A ring of 23 squares around 1/4 of a flux quantum

· A B C D ·
· E F ○ G H
I J ○ ○ K L
M N O P Q ·
R S T U · ·
V W · · · ·

A flux f = 1/4 threads the hole ○, and the lettered unit squares are field-free, with Neumann walls. Bound the lowest eigenvalue λ₁ of the continuum magnetic Laplacian.

Bounds, including those on the difference between two levels, are rounded outwards (lower ones down, upper ones up). Gaps and that difference come from the printed bounds.

For an upper bound, let ψ have constant modulus, and let its phase change only across the strips from the hole to the outside: C of length 1; BF, EF, GH, IJ, KL, OT and PU of length 2. They cross at right angles in F, and add like resistors, to Σ1/length = 9/2, so λ₁ ≤ (π/2)²/(23×9/2) ≤ 0.0239.

From below, split ψ into its means on the squares and a remainder, which costs at least π². That gives 1/λ₁ ≤ 1/a + 1/π², where a is the lowest level of the squares' graph Laplacian, with the phase π/2 on NO and ST. Less 0.0107, that matrix has these Gaussian pivots:

square | neighbours | diagonal | pivot
A | B E | 1.9893 | 1.989
B | A C F | 2.9893 | 2.487
C | B D | 1.9893 | 1.587
D | C G | 1.9893 | 1.359
E | A F J | 2.9893 | 2.347
F | B E | 1.9893 | 0.743
G | D H K | 2.9893 | 2.174
H | G L | 1.9893 | 1.529
I | J M | 1.9893 | 1.989
J | E I N | 2.9893 | 1.635
K | G L Q | 2.9893 | 2.381
L | H K | 1.9893 | 0.617
M | I N R | 2.9893 | 2.329
N | J M O S | 3.9893 | 2.622
O | N P T | 2.9893 | 2.608
P | O Q U | 2.9893 | 2.606
Q | K P | 1.9893 | 0.688
R | M S V | 2.9893 | 2.412
S | N R T W | 3.9893 | 2.877
T | O S U | 2.9893 | 1.982
U | P T | 1.9893 | 0.556
V | R W | 1.9893 | 1.360
W | S V | 1.9893 | 0.00029

All 23 are positive, so a > 0.0107 and λ₁ ≥ 0.0106. On Crouzeix–Raviart triangles of diameter h:

h | edges | Liu's bound | linear Ritz | gap/Ritz | time
1 | 154 | 0.0120 | 0.0156 | 23% | 30 ms
1/2 | 584 | 0.0129 | 0.0144 | 10% | 60 ms
1/4 | 2272 | 0.01329 | 0.01387 | 4.2% | 0.1 s
1/8 | 8960 | 0.01346 | 0.01369 | 1.7% | 0.6 s

Given Liu's bound on a higher level, Lehmann–Goerisch with quartic elements encloses two.

f | graph bound | given | λ₁ | λ₂ | strips' bound
1/12 | 0.00121 | λ₃ ≥ 0.272 | 0.001545 to 0.001546 | 0.1676 to 0.1677 | π²/3726 ≤ 0.00265
1/6 | 0.00483 | λ₃ ≥ 0.29 | 0.006131 to 0.006132 | 0.1490 to 0.1491 | 2π²/1863 ≤ 0.0106
1/4 | 0.0106 | λ₃ ≥ 0.31 | 0.01357 to 0.01358 | 0.1272 to 0.1273 | π²/414 ≤ 0.0239
1/3 | 0.0183 | λ₃ ≥ 0.327 | 0.02338 to 0.02339 | 0.1059 to 0.1060 | 8π²/1863 ≤ 0.0424
5/12 | 0.0266 | λ₃ ≥ 0.339 | 0.03404 to 0.03405 | 0.08805 to 0.08806 | 25π²/3726 ≤ 0.0663
1/2 | 0.0312 | λ₃ ≥ 0.344 | 0.03993 to 0.03995 | 0.07969 to 0.07970 | 2π²/207 ≤ 0.0954

At f = 1/2 they avoid crossing by 0.0397 to 0.0398, and the lower quartic state has these probabilities, in percent and uncertified:

   ·  2.8  1.8  0.4 <0.1    ·
   ·  3.7  2.7    ○  0.5  0.8
 6.4  5.5    ○    ○  1.6  1.3
 7.1  6.8  6.2  4.9  3.2    ·
 7.9  7.5  6.7  5.8    ·    ·
 8.3  8.1    ·    ·    ·    ·